Frustrating spins 1 on a pair of butterflies linked at the bodies

All 8 sites have spin s = 1. H = Σ J Sᵢ·Sⱼ over 12 bonds:
J = 4 on 2–3, 2–4, 5–7, 5–8
J = 1 on 1–2, 1–5, 2–6, 5–6
J = x on 1–3, 1–4, 6–7, 6–8
As x rises from 0, bound the first point x* at which the ground state's total spin changes.

Bounds are rounded outwards (lower ones down, upper ones up), and the intercepts and slopes of the states' lines are rounded up. Percentages come from the printed bounds.

Write H = A + xB. For x ≤ 0, Lieb–Mattis applies to the sublattices {1,3,4,6,7,8} and {2,5}, of spins 6×1 = 6 and 2×1 = 2, so S = 4. Let E be the lowest energy with S = 4, and F that of the other 8 sectors. Certified diagonalization (<0.1 s) gives, at x = 0:
S | multiplets | energy ≥ | slope ⟨B⟩ ≤
0 | 91 | −24.001 | 0.001
1 | 232 | −24.265 | 0.253
2 | 280 | −24.797 | 1.014
3 | 238 | −25.819 | 2.213
4 | 154 | −26.758 | 3.597
5 | 76 | −17.109 | 3.742
6 | 28 | −7.059 | 3.663
7 | 7 | 6.343 | 3.915
The one sector left out has energy ≥ 19.999.

Split B into solvable pieces, with S(…) summing spins:
  S₁·S(3,4) ≥ −1×(2 + 1) = −3; likewise S₆·S(7,8)
So B ≥ −2×3 = −6. By Weyl, F ≥ −25.819 − 6x while E's state at x = 0 gives E ≤ −26.757 + 3.597x, so x* ≥ 0.938/9.597 ≥ 0.0977.

E and F are concave, so they lie above their chords and below their states' lines ⟨A⟩ + x⟨B⟩. The spin holds while one of E's lines is under F's chords, and has changed once one of F's lines is under E's chords. A coarse scan first finds the spin changed at x = 0.5, so start there.
x = 0.5: E ≥ −24.994 with line −26.717 + 3.448x, and F ≥ −26.02 (S = 0) with line −23.398 − 5.241x.
  −26.757 + 3.597x minus F's chord is −0.938 at 0 and 1.0615 at 0.5, so x* ≥ 0.5×0.938/1.9995 ≥ 0.23.
  −23.398 − 5.241x minus E's chord is 3.36 at 0 and −1.0245 at 0.5, so x* ≤ 0.5×3.36/4.3845 ≤ 0.39.
x = 0.3: E ≥ −25.691 with line −26.744 + 3.516x, and F ≥ −25.483 (S = 3) with line −25.642 + 0.533x.
  [0, 0.3] is safe: at worst, at 0.3, −25.689 < −25.483.
  −26.744 + 3.516x minus F's chord is −0.2062 at 0.3 and 1.034 at 0.5, so x* ≥ 0.3 + 0.2×0.2062/1.2402 ≥ 0.333.
  −25.642 + 0.533x minus E's chord is 0.2089 at 0.3 and −0.3815 at 0.5, so x* ≤ 0.3 + 0.2×0.2089/0.5904 ≤ 0.371.
x = 0.4: E ≥ −25.341 with line −26.733 + 3.484x, and F ≥ −25.506 (S = 1) with line −23.882 − 4.058x.
  −26.733 + 3.484x minus F's chord is −0.2048 at 0.3 and 0.1666 at 0.4, so x* ≥ 0.3 + 0.1×0.2048/0.3714 ≥ 0.355.
x = 0.36: E ≥ −25.4799 with line −26.7385 + 3.4966x, and F ≥ −25.4537 (S = 3) with line −25.6153 + 0.4491x.
  [0.3, 0.36] is safe: at worst, at 0.36, −25.479 < −25.454.
  −26.7385 + 3.4966x minus F's chord is −0.026024 at 0.36 and 0.16614 at 0.4, so x* ≥ 0.36 + 0.04×0.026024/0.192164 ≥ 0.3654.
  −25.6153 + 0.4491x minus E's chord is 0.026276 at 0.36 and −0.09466 at 0.4, so x* ≤ 0.36 + 0.04×0.026276/0.120936 ≤ 0.3687.
x = 0.37: E ≥ −25.4449 with line −26.7373 + 3.4933x, and F ≥ −25.4493 (S = 3) with line −25.6111 + 0.4375x.
  −26.7373 + 3.4933x minus F's chord is −0.026012 at 0.36 and 0.004521 at 0.37, so x* ≥ 0.36 + 0.01×0.026012/0.030533 ≥ 0.3685.
  −25.6111 + 0.4375x minus E's chord is 0.0263 at 0.36 and −0.004325 at 0.37, so x* ≤ 0.36 + 0.01×0.0263/0.030625 ≤ 0.3686.

So 0.3685 ≤ x* ≤ 0.3686. The width is 0.027% of the lower end, and Weyl's bound reached 27% of that end. To first order in x, S = 3 would cross at (−25.819 + 26.758)/(3.597 − 2.213) ≈ 0.678. Classical spins start to cant near 0.444. Further diagonalization finds a ground state with S = 3 at x = 0.37; S = 0 at x = 0.5, 1, 1.5, 2, 3, 5 and 10.